Barta bounds for the 2pπ level of NeF¹⁸⁺ at R = 0.4

An electron in ℝ³ has H = −½Δ − 10/r_A − 9/r_B in atomic units, with A and B fixed 0.4 apart. With ξ = (r_A+r_B)/0.4 and η = (r_B−r_A)/0.4, 2pπ is ρe^(iφ)f(ξ)g(η), in cylindrical ρ and φ, where f has no node and g has no node. We enclose its energy E without any integral.

Bounds are rounded outwards (lower ones down, upper ones up). Gaps come from the printed bounds.

The atomic ψ = ρe^(iφ)exp(−5r_A) has Hψ/ψ = −25/2 − 9/r_B, which has no floor. With both cusps, ρe^(iφ)exp(−5r_A − (9/2)r_B) has Hψ/ψ = −181/8 − (45/2)cos θ, where AB subtends θ at the electron, so −361/8 ≤ E ≤ −1/8.

For E = −(25/2)p², 2r_Ar_B(H−E) acts on fg as the sum of
X = −(ξ²−1)∂² − 4ξ∂ + p²(ξ²−1) − 7.6ξ and Y = −(1−η²)∂² + 4η∂ + p²(1−η²) − 0.4η.
X's lowest eigenvalue α and Y's lowest β grow with p and cancel at 2pπ, so α + β ≥ 0 at some p proves E ≥ −(25/2)p². By Barta's inequality they lie within the ranges of Xf/f and Yg/g for positive trial functions.

From below, take p = 1.612, t = (ξ−1)/(ξ+1) in [0,1), and f = (ξ+1)^(0.36) e^(−1.612ξ)h(t). Then Xf/f has the term (3.224×2.36 − 7.6)ξ ≥ 0.00864, and the rest is −1.8806 − 0.4896t − [t(1−t)²h″ + (2 − 7.728t − 0.72t²)h′]/h. Put h = exp(∫v dt) with v = 0.06. That makes the rest
−2.0006 − 0.0295t + 0.0504t² − 0.0036t³,
whose turning and end values are −2.0006 at t = 0, −2.0051 at 0.30 and −1.9834 at 1. Adding the ξ term's 0.00864, α ≥ −1.997.
Put g = exp(∫v dη) with v = 0.13 + 0.55η. Then Yg/g = 2.5985 − 0.4η − 2.5985η² − (1−η²)(0.5669 + 0.143η + 0.3025η²) + 4η(0.13 + 0.55η)
= 2.0316 − 0.023η − 0.1341η² + 0.143η³ + 0.3025η⁴,
whose turning and end values are 2.0800 at η = −1, 2.0046 at −0.65, 2.0326 at −0.08, 2.0177 at 0.37 and 2.3200 at 1. So β ≥ 2.004, α + β ≥ 0.007, and E ≥ −(25/2)(1.612)² ≥ −32.49. Here and below, coefficients are shown rounded, but each step and value uses the exact ones.

From above, take p = 1.6, and f = (ξ+1)^(0.37) e^(−1.6ξ)h(t). Then Xf/f has the term (3.2×2.37 − 7.6)ξ ≤ −0.016, and the rest is −1.924 − 0.5069t − [t(1−t)²h″ + (2 − 7.66t − 0.74t²)h′]/h. Put h = exp(∫v dt) with v = 0.06. That makes the rest
−2.044 − 0.0509t + 0.0516t² − 0.0036t³,
whose turning and end values are −2.0440 at t = 0, −2.0570 at 0.52 and −2.0469 at 1. Adding the ξ term's −0.016, α ≤ −2.060.
Put g = exp(∫v dη) with v = 0.1 + 0.51η. Then Yg/g = 2.56 − 0.4η − 2.56η² − (1−η²)(0.52 + 0.102η + 0.2601η²) + 4η(0.1 + 0.51η)
= 2.04 − 0.102η − 0.2601η² + 0.102η³ + 0.2601η⁴,
whose turning and end values are 2.0400 at η = −1, 2.0092 at −0.78, 2.0496 at −0.19, 1.9380 at 0.67 and 2.0400 at 1. So β ≤ 2.050, α + β ≤ −0.01, and E ≤ −(25/2)(1.6)² ≤ −32.00.

At p = 1.612, α's floor −1.997 becomes −2.37 without the coefficient 0.06. At p = 1.612, β's floor 2.004 becomes 1.75 without the coefficient 0.13 and −0.12 without the coefficient 0.55. Without (ξ+1)^(0.36), Xf/f would fall like −1.152ξ and give no bound.

Tuning p and the polynomials in the two exponents, of the listed degrees in t and η, gives these bounds on E. It starts from a fit to the finite-difference results below. The slack is how far the floors lie under α and β at the true p.
degrees | lower | upper | gap/(−E) | slack under α, β | time
0, 0 | −48.4 | −29.5 | 59% | 0.4, 2 | 4 ms
0, 1 | −45.2 | −29.7 | 48% | 0.4, 2 | 30 ms
1, 2 | −32.39 | −32.09 | 0.93% | 0.0008, 0.02 | 70 ms
1, 3 | −32.37 | −32.14 | 0.71% | 0.0008, 0.01 | 0.1 s
2, 4 | −32.307 | −32.294 | 0.040% | 3×10⁻⁵, 0.002 | 80 ms
3, 6 | −32.29910 | −32.29855 | 0.0017% | <10⁻⁶, 5×10⁻⁵ | 90 ms
4, 8 | −32.298893 | −32.298867 | 8.0×10⁻⁵% | <10⁻⁶, 3×10⁻⁶ | 0.1 s

Finite differences, uncertified, give E ≈ −32.2989 and α = −β ≈ −2.024. At degree 2, the best Yg/g touches its floor at −0.64 (weight 0.31) and 0.41 (weight 0.69), the weights being the Lagrange multipliers of the search for the highest floor. As a distribution these have ⟨η⟩ = 0.08 and ⟨η²⟩ = 0.24, against the true 0.05 and 0.23.